Weighted clusters for the spin-1/2 Heisenberg model on the bilayer triangular lattice, J = (1, 0.8)

Spins 1/2 sit on the infinite bilayer triangular lattice. Its 2D cell has two sites (A1, A2), and A1(1,0) is A1 shifted by (1,0) cells. Each cell's seven bonds form two symmetry classes:
class 1, J₁ = 1: A1–A1(1,0), A1–A1(0,1), A1–A1(1,−1), A2–A2(1,0), A2–A2(0,1), A2–A2(1,−1) (in a layer, making separate nets)
class 2, J₂ = 0.8: A1–A2 (rungs, making dimers)
H = Σ J Sᵢ·Sⱼ counts each bond once, with ħ = 1. Bound the ground-state energy per site, e.

Bounds are rounded outwards (lower ones down, upper ones up). Unless stated otherwise, gaps and percentages come from the printed numbers.

Let c₁, c₂ be the means of ⟨S·S⟩ over each class. Then e = 3c₁ + 0.4 c₂. Adding angular momenta shows 6c₁ + c₂ ≥ −9/4 on a seven-arm star (A1, A2, A1(1,0), A1(−1,0), A1(0,1), A1(0,−1), A1(1,−1), A1(−1,1)) and 3c₁ ≥ −3/4 on a triangle (A1, A1(1,0), A1(0,1)). Multiplying by 0.4 and 0.2 and summing gives e ≥ −1.0500.

Any state bounds e from above. These repeat a unit along the given cell vectors, perhaps with commuting or disjoint gates on top, so that interval arithmetic can evaluate them on the infinite lattice.
optimized unit | repeated by | e ≤
six unentangled spins | (1,1) (1,−2) | −0.475 + 10⁻⁶
six spins with 21 commuting gates exp(−iθSᶻSᶻ), one a bond, in local axes | (1,1) (1,−2) | −0.5988
one 12-site cluster | (3,−3) (1,1) | −0.5683
one 12-site cluster joined by three 4-site gates | (3,−3) (1,1) | −0.6100

For Anderson's cluster bound, spread one cell's total couplings, 6 for c₁ and 0.8 for c₂, over the matching terms in a cluster, to make an operator W. Averaged over its symmetry copies, ⟨W⟩ = 2e in the ground state, so e ≥ λ/2 for its lowest eigenvalue λ. The weights can be tuned, and other terms added with weights that cancel over equivalent places, since neither changes that average. These are six of 44 clusters tried with tuned weights, each the best trade-off of bound and simplicity in its size range, except V, picked as a weaker contrast:
I, a class-1 bond with three of its ten neighbours: A1, A1(1,0), A2, A1(0,1), A1(1,−1)
II, A1 with its seven neighbours: A1, A2, A1(1,0), A1(−1,0), A1(0,1), A1(0,−1), A1(1,−1), A1(−1,1)
III, A1 with its seven neighbours and three further sites: A1, A1(−1,0), A1(0,−1), A1(−1,1), A1(1,0), A1(0,1), A1(1,−1), A2, A2(−1,0), A2(0,−1), A2(−1,1)
IV, a class-1 bond with its ten neighbours: A1, A1(1,0), A1(0,1), A1(1,−1), A2, A2(1,0), A1(−1,0), A1(2,0), A1(0,−1), A1(1,1), A1(−1,1), A1(2,−1)
V, A1 with six of its seven neighbours and six further sites: A1, A1(1,0), A1(−1,0), A1(0,1), A1(0,−1), A1(1,−1), A1(−1,1), A2(1,0), A2(−1,0), A2(0,1), A2(0,−1), A2(1,−1), A2(−1,1)
VI, a class-1 bond with its ten neighbours and four further sites: A1, A1(1,0), A1(0,1), A1(1,−1), A2, A2(1,0), A2(0,1), A2(1,−1), A1(−1,0), A1(2,0), A2(−1,0), A2(2,0), A1(0,−1), A1(1,1), A1(−1,1), A1(2,−1)

The table has certified lower bounds on e, with the number of free weights in brackets. The gap is from a row's best bound to the best trial state's energy, relative to that energy's magnitude, 0.6100.
cluster | sites | bonds by class | equal weights | tuned weights | added pair terms | added four-site terms | gap | seconds
I | 5 | 5+1 | −1.1146 | −0.8643 (2) | −0.8548 (3) | −0.8356 (4) | 37% | <0.1
II | 8 | 12+1 | −1.0007 | −0.7344 (1) | none free | none free | 20% | 0.3
III | 11 | 17+4 | −0.8999 | −0.7305 (11) | −0.7218 (27) | not run | 18% | 2
IV | 12 | 20+2 | −0.9391 | −0.7215 (6) | −0.7073 (15) | −0.7004 (179) | 15% | 29
V | 13 | 18+6 | −1.0209 | −0.7799 (2) | −0.7795 (5) | −0.7407 (75) | 21% | 31
VI | 16 | 26+6 | −0.8630 | −0.7152 (10) | −0.6972 (32) | not run | 14% | 37
On VI, tuned weights close 58% of the gap from −0.8630 and added pair terms 7.1%. The 12 sites of IV beat the 13 of V by 0.0403.

Number the sites of IV from 1 to 12. Each row's terms share its weight evenly.
for | terms | equal weight | mean in a ground state of that W | tuned weight
c₁ | 1–2 | 0.3 | −0.328 | 0.8
c₁ | 1–3, 1–4, 2–3, 2–4 | 1.2 | −0.075 | 2.05
c₁ | 1–7, 2–8 | 0.6 | −0.058 | 0.75
c₁ | 1–9, 1–11, 2–10, 2–12 | 1.2 | −0.056 | 1.55
c₁ | 3–10, 3–11, 4–9, 4–12 | 1.2 | −0.431 | 0.43
c₁ | 5–6 | 0.3 | −0.430 | −0.02
c₁ | 7–9, 7–11, 8–10, 8–12 | 1.2 | −0.436 | 0.44
c₂ | 1–5, 2–6 | 0.8 | −0.522 | 0.8
Equal weights let c₁ be −0.436 on 7–9 but −0.056 on the equivalent 1–9. Tuning gives these two terms the weights 0.11 and 0.39, and both means become −0.189 in a mixture of the tuned W's lowest states. For total Sᶻ = 0, 1, 2, 3, 4, W's lowest levels are −1.4429, −1.4429, −1.4423, −1.4189, −1.3828, and no other sector goes below the least of them. With these rounded weights, interval Cholesky factorization proves W ≥ −1.4429, so e ≥ −0.7215.

That optimum still tells apart operators that the lattice makes equivalent. Added terms equalize the sets (a), (b) and (c) in turn, each the best of up to four tried, using eight of the nine further free weights.
set | added terms | mean just before its turn | weight
(a) | S·S on 1–8, 2–7 | −0.051 | 0.26
(a) | S·S on 3–9, 3–12, 4–10, 4–11 | −0.121 | −0.01
(a) | S·S on 9–12, 10–11 | −0.191 | −0.25
(b) | S·S on 1–10, 1–12, 2–9, 2–11 | 0.183 | −0.34
(b) | S·S on 3–4 | 0.212 | 0.16
(b) | S·S on 3–7, 3–8, 4–7, 4–8 | 0.224 | 0.24
(b) | S·S on 9–11, 10–12 | 0.227 | −0.06
(c) | S·S on 1–6, 2–5 | 0.134 | −0.09
(c) | S·S on 3–5, 3–6, 4–5, 4–6 | 0.104 | −0.31
(c) | S·S on 5–7, 6–8 | 0.124 | 0.2
(c) | S·S on 5–9, 5–11, 6–10, 6–12 | 0.136 | 0.2
The eight earlier weights are now 0.85, 2.06, 0.88, 1.55, 0.28, 0.06, 0.32, 0.8. With this rounding, W ≥ −1.4153, so e ≥ −0.7077, a gain of 0.0138. With unrounded weights, the three steps bring 56%, 31% and 13% of the gain. The table's −0.7073 comes from a separate certificate, with all 15 free weights tuned to seven decimals.

The best lower bound is the table's entry for VI with added pair terms, whose certificate isn't printed. So −0.6972 ≤ e ≤ −0.6100, which is 0.1350 to 0.2222 below the unentangled state's −0.475. Diagonalizing 18 sites with periods (3,0) (0,3) gives an uncertified −0.6809.
uncertified mean | optimum of cluster VI | best trial state | difference × coefficient in e
c₁ | −0.1870 | −0.1571 | 0.0897
c₂ | −0.3405 | −0.3469 | −0.0026
The last column adds up to 0.0871, which differs from cluster VI's gap of 0.0872 owing to rounding.

Retuning cluster IV, without added terms, at other values of J₂ gives these bounds, beside its uncertified means:
J₂ | e ≥ | c₁ | c₂
0.2 | −0.6349 | −0.21 | −0.18
0.4 | −0.6569 | −0.20 | −0.26
0.6 | −0.6860 | −0.20 | −0.32
1 | −0.7623 | −0.18 | −0.43
1.2 | −0.8078 | −0.17 | −0.47
1.6 | −0.9095 | −0.16 | −0.54
Used as a trial state at another J₂, the original ground state has energy e + (0.5 c₂)(J₂ − 0.8), which can't be below that row's bound. Since e ≤ −0.6100, J₂ = 0.2 gives c₂ ≤ (−0.6349 + 0.6100)/(−0.3) ≤ 0.083.